Model of an ion on its third red and first blue sidebands with a Kerr term: which of two sectors lies lower

A doublet (σz = ±1, σ₊ = σ₋† = |↑⟩⟨↓|) couples to an untruncated oscillator a. In units of a's quantum,
H = a†a + 0.25σz + 0.5a†²a² + 0.2(a³σ₊ + a†³σ₋) + 1.5(a†σ₊ + aσ₋).
E₁ is the lowest energy among the states that H connects to |0,↓⟩ (no quanta), and E₂ the same for |0,↑⟩. Enclose E₂ − E₁.

Bounds are rounded outwards (lower ones down, upper ones up), and pivots are rounded down. Gaps come from the printed numbers.

First sector. a³σ₊ annihilates |0,↓⟩, and a†σ₊ and a†³σ₋ alternately generate |0,↓⟩, |1,↑⟩, |4,↓⟩, |5,↑⟩, |8,↓⟩, …. In this chain d(n) = ⟨n|H|n⟩ and β(n) = ⟨n−1|H|n⟩², counting sites from 0.
|4j,↓⟩: d(2j) = 4j − 0.25 + 0.5(4j)(4j−1) = 8j² + 2j − 0.25, β(2j) = 0.04(4j)(4j−1)(4j−2).
|4j+1,↑⟩: d(2j+1) = (4j+1) + 0.25 + 0.5(4j+1)(4j) = 8j² + 6j + 1.25, β(2j+1) = 2.25(4j+1).
Thus d = −0.25, 1.25, 9.75, 15.25, 35.75, 45.25, 77.75, 91.25, … and β = 0, 2.25, 0.96, 11.25, 13.44, 20.25, 52.8, 29.25, ….

Second sector. aσ₋ annihilates |0,↑⟩, and a†³σ₋ and a†σ₊ alternately generate |0,↑⟩, |3,↓⟩, |4,↑⟩, |7,↓⟩, |8,↑⟩, ….
|4j,↑⟩: d(2j) = 4j + 0.25 + 0.5(4j)(4j−1) = 8j² + 2j + 0.25, β(2j) = 2.25(4j).
|4j+3,↓⟩: d(2j+1) = (4j+3) − 0.25 + 0.5(4j+3)(4j+2) = 8j² + 14j + 5.75, β(2j+1) = 0.04(4j+3)(4j+2)(4j+1).
Thus d = 0.25, 5.75, 10.25, 27.75, 36.25, 65.75, 78.25, 119.75, … and β = 0, 0.24, 9, 8.4, 18, 39.6, 27, 109.2, ….

In the first sector, ψ = (50, −32, 3, −1) has Σψ² = 3534 and Σdψ² = −625 + 1280 + 87.75 + 15.25 = 758, and the links subtract 2(1600√2.25 + 96√0.96 + 3√11.25) ≥ 5008.2, so ⟨H⟩ ≤ (758 − 5008.2)/3534 ≤ −1.202. For any weight q > 0, a link can lower the energy by at most qψ(n)² + (β/q)ψ(n−1)², by a completed square. So H ≥ diag R, with R(n) = d(n) − q(n) − β(n+1)/q(n+1) and q(0) = 0. In the second sector, q(2j) = 2(4j) and q(2j+1) = 0.5(4j+3)(4j+2) give
R(2j) = 8j² + 2j + 0.25 − 2(4j) − 0.08(4j+1) = 8j² − 6.32j + 0.17,
R(2j+1) = 8j² + 14j + 5.75 − 0.5(4j+3)(4j+2) − 1.125 = 4j + 1.625.
Beyond site 3, R(n) ≥ R(5) = 9.625 ≥ x = 0.197, so there the pivots of H − x, eliminated inwards by p(n) = d(n) − x − β(n+1)/p(n+1), are at least q(n). From q(4) = 16, rounding down:
p(3): 27.553 − 18/16 → 26.428
p(2): 10.053 − 8.4/26.428 → 9.735
p(1): 5.553 − 9/9.735 → 4.628
p(0): 0.053 − 0.24/4.628 → 0.001
All are positive, so E₂ ≥ 0.197 > −1.202 ≥ E₁.

Conversely, for E₂, ψ = (50, −5, 2) has Σψ² = 2529 and Σdψ² = 625 + 143.75 + 41 = 809.75, and the links subtract 2(250√0.24 + 10√9) ≥ 304.9, so ⟨H⟩ ≤ (809.75 − 304.9)/2529 ≤ 0.2. For E₁, q(2j) = 0.5(4j)(4j−1) and q(2j+1) = 3(4j+1) give
R(2j) = 8j² + 2j − 0.25 − 0.5(4j)(4j−1) − 0.75 = 4j − 1,
R(2j+1) = 8j² + 6j + 1.25 − 3(4j+1) − 0.08(4j+2) = 8j² − 6.32j − 1.91.
Beyond site 3, R(n) ≥ R(4) = 7 ≥ x = −1.205, and from q(4) = 28:
p(3): 16.455 − 13.44/28 → 15.975
p(2): 10.955 − 11.25/15.975 → 10.25
p(1): 2.455 − 0.96/10.25 → 2.361
p(0): 0.955 − 2.25/2.361 → 0.002
Hence 1.399 ≤ E₂ − E₁ ≤ 0.2 + 1.205 = 1.405.

With more digits, and the two gaps' sum relative to the splitting of about 1.40:
last site kept | E₁ | E₂ | both gaps/splitting | decided | time
1 | [−1.223, −1.177] | [0.195, 0.207] | 0.041 | yes | 8 ms
2 | [−1.2036, −1.2017] | [0.19804, 0.19846] | 0.0017 | yes | 8 ms
3 | [−1.203470, −1.203415] | [0.198133, 0.198148] | 5.0e-5 | yes | 8 ms
So 1.401548 ≤ E₂ − E₁ ≤ 1.401618 from the last row, against 0.5 without the coupling. The last row's upper states have ⟨a†a⟩ ≈ 0.298 and ⟨σz⟩ ≈ −0.426, against ⟨a†a⟩ ≈ 0.0375 and ⟨σz⟩ ≈ 0.978 (uncertified).

With the couplings scaled by λ:
λ | E₂ − E₁
0.25 | [0.586, 0.587]
0.5 | [0.802, 0.803]
0.75 | [1.08, 1.09]
1 | [1.40, 1.41]
1.25 | [1.72, 1.73]
1.5 | [2.04, 2.05]
2 | [2.52, 2.53]